Weighted Anderson clusters for a spin-(1, 1, ½, ½, 1) Heisenberg strip with five sites, one triangle and one pendant spin per cell

Each cell n ∈ ℤ has spins aₙ, bₙ, cₙ, dₙ and fₙ of lengths 1, 1, ½, ½ and 1 (ħ = 1), and

H = Σₙ [aₙ·bₙ + aₙ·cₙ + 0.5 (bₙ·cₙ + cₙ·dₙ) + cₙ·fₙ + fₙ·aₙ₊₁].

Bound the ground-state energy per cell, e, by sharing each coupling among its copies in a finite cluster, equally and then optimally.

Gaps come from the printed, rounded bounds.

If the translates of K add up to H, then e is at least K's lowest level. All bounds are verified and rounded outwards. On the consecutive sites c₁, d₁, f₁, a₂, b₂, c₂ (written c₁…c₂), equal shares give

K = a₂·b₂ + a₂·c₂ + (1/2) (b₂·c₂ + c₁·d₁) + c₁·f₁ + f₁·a₂.

The sectors of K begin at −4.024 for total spin ½ (13 multiplets), −4.21202 for 3/2 (17), −2.809 for 5/2 (12), −0.230 for 7/2 (5) and 3.375 for 9/2 (1). So e ≥ −4.213.

On b₁…c₂, equal shares give

K = a₂·b₂ + a₂·c₂ + (1/4) (b₁·c₁ + b₂·c₂) + (1/2) c₁·d₁ + c₁·f₁ + f₁·a₂.

The lowest sectors of K begin at −4.235 for total spin ½ (30 multiplets), −4.313 for 3/2 (42), −4.424 for 5/2 (34) and −2.829 for 7/2 (18). So e ≥ −4.424.

The lowest multiplet has ⟨b₁·c₁⟩ = −0.44 and ⟨b₂·c₂⟩ = 0.50. To first order, moving part of a positive coupling to a copy with a higher mean raises the level. Optimizing and rounding gives

K = a₂·b₂ + a₂·c₂ − 0.18 b₁·c₁ + 0.68 b₂·c₂ + 0.5 c₁·d₁ + c₁·f₁ + f₁·a₂.

The lowest sectors of K begin at −4.200 for total spin ½, −4.160 for 3/2, −4.088 for 5/2 and −2.799 for 7/2. So e ≥ −4.200.

Matrix-product states of bond dimension χ give e ≤ −3.963 (χ = 2), −4.060 (χ = 4), −4.088 (χ = 8), −4.092 (χ = 16) and −4.093 (χ = 32 to 48). For 9 of the 17 clusters tried, picked by their results, the table has the lower bound with equal shares, that level's total spin, and the bound with optimized shares. A gap is the distance to −4.093 as a fraction of |e| ≈ 4.093.

cluster | spins | states | equal shares | total spin | gap | optimized | gap | time
c₁…c₂ | 6 | 216 | −4.213 | 3/2 | 2.9% | −4.213 | 2.9% | 0.02 s
b₁…c₂ | 7 | 648 | −4.424 | 5/2 | 8.1% | −4.200 | 2.6% | 0.04 s
b₁…d₂ | 8 | 1296 | −4.458 | 2 | 8.9% | −4.200 | 2.6% | 0.07 s
c₁…f₂ | 8 | 1296 | −4.173 | 0 | 2.0% | −4.171 | 1.9% | 0.09 s
a₁…c₂ | 8 | 1944 | −4.345 | 3/2 | 6.2% | −4.126 | 0.81% | 0.1 s
d₁…a₃ | 8 | 1944 | −4.314 | degenerate | 5.4% | −4.207 | 2.8% | 0.08 s
f₁…b₃ | 8 | 2916 | −4.198 | 0 | 2.6% | −4.185 | 2.2% | 0.09 s
a₁…d₂ | 9 | 3888 | −4.438 | 1 | 8.4% | −4.126 | 0.81% | 0.3 s
a₁…f₂ | 10 | 11664 | −4.377 | 0 | 6.9% | −4.126 | 0.81% | 2 s

So −4.126 ≤ e ≤ −4.093. The lower bound comes from the row a₁…f₂, whose shares are listed below. The cluster d₁…a₃, which cuts c₁·d₁, c₁·f₁ on the left and a₃·b₃, a₃·c₃ on the right, leaves an optimized gap of 0.114, which is 3.5 times the 0.033 of a₁…c₂, which cuts f₀·a₁ on the left and c₂·d₂, c₂·f₂ on the right. On a₁…c₂ optimizing gains 0.219. With the rest kept equal, reweighting aₙ·bₙ and aₙ·cₙ alone recovers 91% of the unrounded gain; bₙ·cₙ alone, 5% (separate gains need not add up).

On a₁…f₂, the rounded shares below, listed from left to right, prove e ≥ −4.126. At the optimum, some state of the lowest level gives all copies of a term one mean. The means are uncertified.

term | copies' means at equal shares | new shares | common mean at the optimum | trial state
aₙ·bₙ | −1.92, −1.31 | 0.03, 0.97 | −1.525 | −1.537
aₙ·cₙ | −0.39, −0.40 | 0.37, 0.63 | −0.478 | −0.411
bₙ·cₙ | 0.32, 0.41 | 0.08, 0.42 | 0.395 | 0.335
cₙ·dₙ | −0.34, −0.25 | 0.5, 0 | −0.294 | −0.296
cₙ·fₙ | −0.70, −0.92 | 1, 0 | −0.825 | −0.820
fₙ·aₙ₊₁ | −1.59 | 1 | −1.348 | −1.345

With coupling J on aₙ·bₙ, aₙ·cₙ, cₙ·fₙ and fₙ·aₙ₊₁, the cluster b₁…c₂ has these rounded best shares. The upper bounds use χ ≤ 16.

J | equal-share bound | shares of bₙ·cₙ | e ≥ | e ≤
0.25 | −1.395 | 0.32, 0.18 | −1.368 | −1.334
0.5 | −2.305 | 0.15, 0.35 | −2.212 | −2.156
1.5 | −6.580 | −0.5, 1 | −6.340 | −6.159
2 | −8.747 | −0.9, 1.4 | −8.480 | −8.237